A strict-correlation bound on the ground state of five electrons hopping on 10 sites of a triangular lattice

A finite lattice model has five spin-polarized electrons, at most one per site. Along two unit vectors at 60°, the sites are A (1,0), B (2,0), C (3,0), D (0,1), E (1,1), F (2,1), G (0,2), H (1,2), J (2,2), K (0,3):

   A B C
  D E F
   G H J
    K

The Coulomb pair energy 100/r is rounded to w = 100, 58, 50, 38, 33 at squared distances r² = 1, 3, 4, 7, 9. An attraction −w to each of A, B and H (−140 on the site itself) gives the rounded site energies v = A −290, B −298, C −200, D −216, E −300, F −258, G −208, H −248, J −188, K −176. With n_i counting the particles on site i, the Hamiltonian is Ĥ = T + Σ v_i n_i + W, where W is the total repulsion and T hops with amplitude −t = −10 along the bonds AB, AD, AE, BC, BE, BF, CF, DE, DG, EF, EG, EH, FH, FJ, GH, GK, HJ, HK. E₀ is its lowest eigenvalue.

Bounds are rounded outwards (lower ones down, upper ones up). Gaps come from the printed numbers.

The pair energies are
    B   C   D   E   F   G   H   J   K
A 100  50 100 100  58  58  50  38  38
B     100  58 100 100  50  58  50  38
C          38  58 100  38  50  58  33
D             100  50 100  58  38  50
E                 100 100 100  58  58
F                      58 100 100  50
G                         100  50 100
H                             100 100
J                                  58

Upper bounds. Without hopping, the best configuration (list of occupied sites) is ABEJK, with repulsion 100 + 100 + 38 + 38 + 100 + 50 + 38 + 58 + 58 + 58 = 638 and site energy −1252, so E₀ ≤ −614. A trial vector from diagonalizing 252 states gives E₀ ≤ −647.92, with ⟨n⟩ = A 0.99, B 0.71, C 0.28, D 0.23, E 0.66, F 0.18, G 0.14, H 0.15, J 0.79, K 0.88 (rounding makes them total 5.01). Gaps are relative to the 33.92 that hopping gains.

Lower bounds. For any potential u, Ĥ = (T + Σ (v_i + u_i) n_i) + (W − Σ u_i n_i). The first part describes free fermions, and is at least the sum of its lowest filled levels, which are rounded down here. The second is classical, and is at least its minimum over the 252 configurations.
1. Take u = 0. The filled levels sum to −322.62 − 292.19 − 285.67 − 261.43 − 244.65 = −1406.56. The classical minimum is 501, at ACDJK. So E₀ ≥ −905.56 (gap 760%).
2. Take u = −v, which leaves bare hopping. The filled levels sum to −40.41 − 18.80 − 17.07 − 3.32 + 3.47 = −76.13. The classical minimum is 638 − 1252 = −614, at ABEJK. So E₀ ≥ −690.13 (gap 124%).
3. Take the mean field of the trial occupations, Σ_{j≠i} w_ij ⟨n_j⟩, rounded and shifted: u = (57, 106, 66, 116, 146, 173, 139, 176, 20, 0). The filled levels sum to −238.20 − 194.33 − 178.45 − 170.34 − 155.54 = −936.86. The classical minimum is 732 − 710 = 22, at BDFGH (tied with CDFGH). So E₀ ≥ −914.86 (gap 787%).
4. Maximize over u, which is Kohn–Sham theory with the strictly correlated functional, and round: u = (75, 106, 17, 45, 120, 95, 48, 87, 16, 0). The filled levels sum to −227.84 − 203.53 − 195.06 − 179.94 − 178.23 = −984.60. The classical minimum is 654 − 333 = 321, at ABCGH (tied with ABDFK, ABDHJ, ABEJK, ABFGH, ACEJK and BDEJK). So E₀ ≥ −663.60 (gap 46%).

Before u is rounded, mixtures of the free ground states and of the classical minima share one density, A 0.98, B 0.64, C 0.49, D 0.22, E 0.56, F 0.27, G 0.24, H 0.28, J 0.60, K 0.72 (uncertified). The determinant of the filled levels is itself a trial state, with energy at most −637.2. The gap of 15.68 has two sources: the trial vector lies 5.56 above step 4's sum of levels and 10.12 above its classical minimum. Eight of the vector's likeliest configurations are
configuration | repulsion W | Σu | W − Σu above its minimum | probability
ABEJK | 638 | 317 | 0 | 0.313
ACEJK | 549 | 228 | 0 | 0.146
ABDJK | 568 | 242 | 5 | 0.095
ABGJK | 580 | 245 | 14 | 0.041
ABEFK | 742 | 396 | 25 | 0.037
ABDFK | 642 | 321 | 0 | 0.037
ABEGJ | 704 | 365 | 18 | 0.022
ABEHK | 742 | 388 | 33 | 0.020

Changing the hopping, with u optimized anew and each gap relative to that hopping's gain:
t | E₀ ≥, with u = 0 | E₀ ≥, best u | E₀ ≤ | gap
2 | −893.6 | −617.91 | −615.66 | 136%
5 | −896.3 | −632.93 | −623.94 | 90%
10 | −905.6 | −663.60 | −647.92 | 46%
20 | −939.0 | −731.98 | −710.10 | 23%
50 | −1102.4 | −949.88 | −922.65 | 8.8%
200 | −2196.8 | −2083.15 | −2051.56 | 2.2%